Lowest energy at 5 flux quanta per cell in an oblique lattice with plane group p1

A spinless charge in the infinite plane has H = (−i∇ − A)² + V, with

V = −0.4 C₁ + 0.3 C₂ − 0.4 C₃
C₁ = cos x
C₂ = sin y
C₃ = cos(x + y)

The coordinates are the phases bᵢ·r of the cell's reciprocal basis, so ∇² = ∂x² + 0.5∂x∂y + 2∂y², with energies in units of ħ²b₁²/2m. Reciprocal vectors G = (h, j) have integer entries, and |G|² = h² + 0.5hj + 2j². Lengths are in units of 1/b₁. The field B = curl A is uniform, and B times the cell's area is 2π × 5. Bound the bottom E₀ of the spectrum.

Bounds are rounded outwards (lower ones down, upper ones up) unless marked ≈, and the factors exp(−X/2) and √(1 − exp(−X)) below are rounded up. Percentages come from the printed numbers.

The cell's area is 4π²/√1.9375, so B ≈ 1.1076715, and without V the Landau levels are (2n + 1)B. Term by term V ≥ −(0.4×1 + 0.3×1 + 0.4×1) = −1.1, and subdividing the cell proves V ≥ v = −0.956. Hence E₀ ≥ B + v ≥ 0.151. By the diamagnetic inequality, E₀ is also at least its value with no field, which plane waves put above −0.122. To mix the two, let K = (−i∇ − A)² ≥ B and write H = 0.8K + (0.2K + V). The bracket is at least the bottom of −0.2∇² + V, which plane waves put above −0.420. So E₀ ≥ 0.8B − 0.420 ≥ 0.466, better than either.

Let P project on the lowest Landau level. It turns a wave exp(iG·r) into exp(−X/2) times a unitary, with X = |G|²/2B. These are the waves of V and V²:

wave | G² | sum of coefficients' sizes ≤ | X | exp(−X/2) ≤
C₁ | 1 | 1 | 0.4514 | 0.798
C₂ | 2 | 1 | 0.9028 | 0.637
C₃ | 3.5 | 1 | 1.580 | 0.454
C₄ = sin x | 1 | 1 | 0.4514 | 0.798
C₅ = cos y | 2 | 1 | 0.903 | 0.637
C₆ = sin(x − y) | 2.5 | 1 | 1.13 | 0.569
C₇ = sin(x + y) | 3.5 | 1 | 1.58 | 0.454
C₈ = cos 2x | 4 | 1 | 1.806 | 0.406
C₉ = cos(2x + y) | 7 | 1 | 3.16 | 0.206
C₁₀ = cos 2y | 8 | 1 | 3.61 | 0.165
C₁₁ = sin(x + 2y) | 10 | 1 | 4.51 | 0.105
C₁₂ = cos(2x + 2y) | 14 | 1 | 6.32 | 0.043

So ‖PVP‖ ≤ 0.4×0.798 + 0.3×0.637 + 0.4×0.454 = 0.6919. Each wave leaks out of the level with amplitude √(1 − exp(−X)), so the squared coupling to higher levels is at most (0.4×0.603 + 0.3×0.772 + 0.4×0.892)² ≤ 0.689. It's also at most ‖PV²P‖, and
V² = 0.205 + 0.12 C₄ + 0.16 C₅ + 0.12 C₆ − 0.12 C₇ + 0.08 C₈ + 0.16 C₉ − 0.045 C₁₀ − 0.12 C₁₁ + 0.08 C₁₂
makes that at most 0.205 + 0.12×0.798 + 0.16×0.637 + 0.12×0.569 + 0.12×0.454 + 0.08×0.406 + 0.16×0.206 + 0.045×0.165 + 0.12×0.105 + 0.08×0.043 ≤ 0.615. The two blocks of H are at least B − 0.6919 ≥ 0.4157 and 3B + v ≥ 2.3670. The 2×2 matrix with that diagonal and squared coupling 0.615 gives E₀ ≥ 0.139, which is no improvement. From above, the level's Gaussian state damps each wave by exp(−X). Centred at (0, 5/3)π, where C₁ ≈ 1.000, C₂ ≈ −0.866 and C₃ ≈ 0.500, it gives E₀ ≤ 0.707.

The unitaries for (1, 0) and (0, 1) commute up to exp(±2πi × 1/5), so they reduce to 5×5 clock and shift matrices, times phases exp(iθ₁) and exp(iθ₂). Now let P keep N levels. At each θ, Ritz's method gives an upper bound. Any E < (2N + 1)B + v is a lower one if no eigenvalue falls below it on subtracting [PV²P − (PVP)²]/[(2N + 1)B + v − E] (Schur). The best state's energy is stationary in θ, so a grid of half-spacing δ misses it by at most ½Σ|V(G)|(|h| + |j|)²δ² ≈ 1.15δ², an allowance that the lower bounds include.

N | (2N + 1)B + v | E₀ ≥ | E₀ ≤ | width/(B − E₀) | allowance for θ | time
1 | 2.37 | 0.589 | 0.671 | 17% | 0.0014 | 0.3 s
2 | 4.58 | 0.622 | 0.640 | 3.8% | 0.00016 | 1.3 s
4 | 9.01 | 0.6275 | 0.6286 | 0.23% | 1.7×10⁻⁵ | 3.0 s
8 | 17.87 | 0.627684 | 0.627706 | 0.0046% | 1.7×10⁻⁵ | 5.7 s

So 0.627684 ≤ E₀ ≤ 0.627706, and the lattice lowers the energy by between 0.479965 and 0.479988. The lowest level's upper bound alone finds 91% of the proved 0.479965. At other fields:

flux quanta | B | E₀ | B − E₀
0 | 0 | [−0.122, −0.121] | [0.121, 0.122]
3 | 0.6646 | [0.289, 0.290] | [0.374, 0.376]
5 | 1.1076715 | [0.627684, 0.627706] | [0.479965, 0.479988]
10 | 2.2153 | [1.569, 1.570] | [0.645, 0.647]